7 to 26 fermions held together by gravity in two dimensions

N identical fermions move in the two-dimensional continuum at zero total momentum, with H = Σpᵢ²/2m + Σv(rᵢⱼ) over all pairs and v(r) = −1/r. Units are ħ = m = 1. They have three spin states. Bound the bottom E of the spectrum when these hold 3 + 3 + 1, 6 + 2 + 1, 5 + 5 + 3 or 15 + 8 + 3 particles.

Bounds are rounded outwards (lower ones down, upper ones up), with each boson energy in the summary rounded up. Gaps come from the printed numbers.

Pairs. At zero total momentum H is the sum over pairs of ap² + v with a = 2/N (Hall–Post), so an even pair is above that operator's lowest even level, and an odd pair above its lowest odd one (0 if there is none). Even pairs outnumber odd ones by at most Σ(column − row) over the Young diagram whose columns are the spin populations.
Stars. H is also half the sum, over each choice of a central particle, of the others moving independently around it in ap² + v with a = 1/(N − 1) (Lévy-Leblond). They must fill its levels by Pauli's rule. Let Fₙ be the sum of the lowest n states; labels such as 1p count the levels within a partial wave. A spin state with n particles then contributes [(N − n)Fₙ + nFₙ₋₁]/2.
Upper bounds come from determinants of oscillator orbitals, the lowest being exp(−r²/2s), filled in the order x, y, xx, xy, …. With Q quanta, their internal kinetic energy is (Q + (N − 1))/2s, and their potential energy is a sum of Talmi integrals Iₖ, the means of v in the densities r²ᵏ exp(−r²/2s). As v is concave in r², any tangent α + λr² lies above it, and that solvable problem bounds E from the same side (envelope theory).

N = 3 + 3 + 1. At a = 2/7 the even and odd levels are −7/2 and −7/18. The diagram gives −1, so at least 11 of the 21 pairs are odd, and E ≥ 10 × (−7/2) + 11 × (−7/18) ≥ −39.28. At a = 1/6 the lowest states are at or above −6 (1s) and −2/3 (2s, 1p ×2), so E ≥ 4 F₃ + 3 F₂ + 3 F₁ = 4 × (−22/3) + 3 × (−20/3) + 3 × (−6) ≥ −67.34. The determinant has Q = 4 and ⟨H⟩ = 5/s + 9I₀ + 10I₁ + 2I₂. At s = 0.293, I₀, I₁, … ≈ −2.315, −1.158, −0.8683, so ⟨H⟩ ≈ 17.065 − 34.152 and E ≤ −17.08. The tangent at r = 1.59 has α ≈ −0.9434 and λ ≈ 0.1244, so E ≤ 21α + 10√(14λ) ≤ −6.61.

N = 6 + 2 + 1. At a = 2/9 the even and odd levels are −9/2 and −1/2. The diagram gives −12, so at least 24 of the 36 pairs are odd, and E ≥ 12 × (−9/2) + 24 × (−1/2) ≥ −66.0. At a = 1/8 the lowest states are at or above −8 (1s), −8/9 (2s, 1p ×2) and −8/25 (3s, 2p ×2), so E ≥ 1.5 F₆ + 3 F₅ + 3.5 F₂ + 5 F₁ = 1.5 × (−848/75) + 3 × (−824/75) + 3.5 × (−80/9) + 5 × (−8) ≥ −121.1. The determinant has Q = 9 and ⟨H⟩ = 8.5/s + 10I₀ + 22I₁ − (13/2)I₂ + (21/2)I₃. At s = 0.386, I₀, I₁, … ≈ −2.0173, −1.0086, −0.75648, −0.63040, so ⟨H⟩ ≈ 22.02 − 44.06 and E ≤ −22.0. The tangent at r = 2.01 has α ≈ −0.7463 and λ ≈ 0.06157, so E ≤ 36α + 17√(18λ) ≤ −8.9.

N = 5 + 5 + 3. At a = 2/13 the even and odd levels are −13/2 and −13/18. The diagram gives −12, so at least 45 of the 78 pairs are odd, and E ≥ 33 × (−13/2) + 45 × (−13/18) ≥ −247.0. At a = 1/12 the lowest states are at or above −12 (1s), −4/3 (2s, 1p ×2) and −12/25 (3s), so E ≥ 8 F₅ + 5 F₄ + 5 F₃ + 1.5 F₂ = 8 × (−412/25) + 5 × (−16) + 5 × (−44/3) + 1.5 × (−40/3) ≥ −305.2. The determinant has Q = 14 and ⟨H⟩ = 13/s + (1577/64)I₀ + (571/16)I₁ + (27/32)I₂ + (219/16)I₃ + (201/64)I₄. At s = 0.187, I₀, I₁, … ≈ −2.898, −1.449, −1.087, −0.9057, −0.7925, so ⟨H⟩ ≈ 69.5 − 138.9 and E ≤ −69.4. The tangent at r = 1.44 has α ≈ −1.041667 and λ ≈ 0.1674490, so E ≤ 78α + 26√(26λ) ≤ −26.9.

N = 15 + 8 + 3. At a = 1/13 the even and odd levels are −13 and −13/9. The diagram gives −122, so on average at least 223.5 of the 325 pairs are odd, and E ≥ 101.5 × (−13) + 223.5 × (−13/9) ≥ −1643. At a = 1/25 the lowest states are at or above −25 (1s), −25/9 (2s, 1p ×2), −1 (3s, 2p ×2, 1d ×2) and −25/49 (4s, 3p ×2, 2d ×2, 1f ×2), so E ≥ 5.5 F₁₅ + 7.5 F₁₄ + 9 F₈ + 4 F₇ + 11.5 F₃ + 1.5 F₂ = 5.5 × (−6085/147) + 7.5 × (−6010/147) + 9 × (−112/3) + 4 × (−109/3) + 11.5 × (−275/9) + 1.5 × (−250/9) ≥ −1409. The determinant has Q = 56 and ⟨H⟩ ≈ 40.5/s − 202.5/√s. At s = 0.16, ⟨H⟩ ≈ 253 − 506 and E ≤ −253. The tangent at r = 1.62 has α ≈ −0.9259 and λ ≈ 0.1176, so E ≤ 325α + 81√(52λ) ≤ −100.

Summary. The first bound puts every pair in the even level. The gap is between the best lower bound and the upper one, relative to the size of the lower bound.
N | no Pauli rule | parity | stars | upper bound | gap
3 + 3 + 1 | −73.50 | −39.28 | −67.34 | −17.08 | 57% (parity)
6 + 2 + 1 | −162.0 | −66.0 | −121.1 | −22.0 | 67% (parity)
5 + 5 + 3 | −507.0 | −247.0 | −305.2 | −69.4 | 72% (parity)
15 + 8 + 3 | −4225 | −1643 | −1409 | −253 | 82% (stars)
Subtracting the energy of a Gaussian state of as many bosons proves that antisymmetry costs at least −39.28 + 57.72 = 18.44 for N = 7, −66.0 + 127.2 = 61.2 for N = 9, −247.0 + 398.1 = 151.1 for N = 13 and −1409 + 3318 = 1909 for N = 26.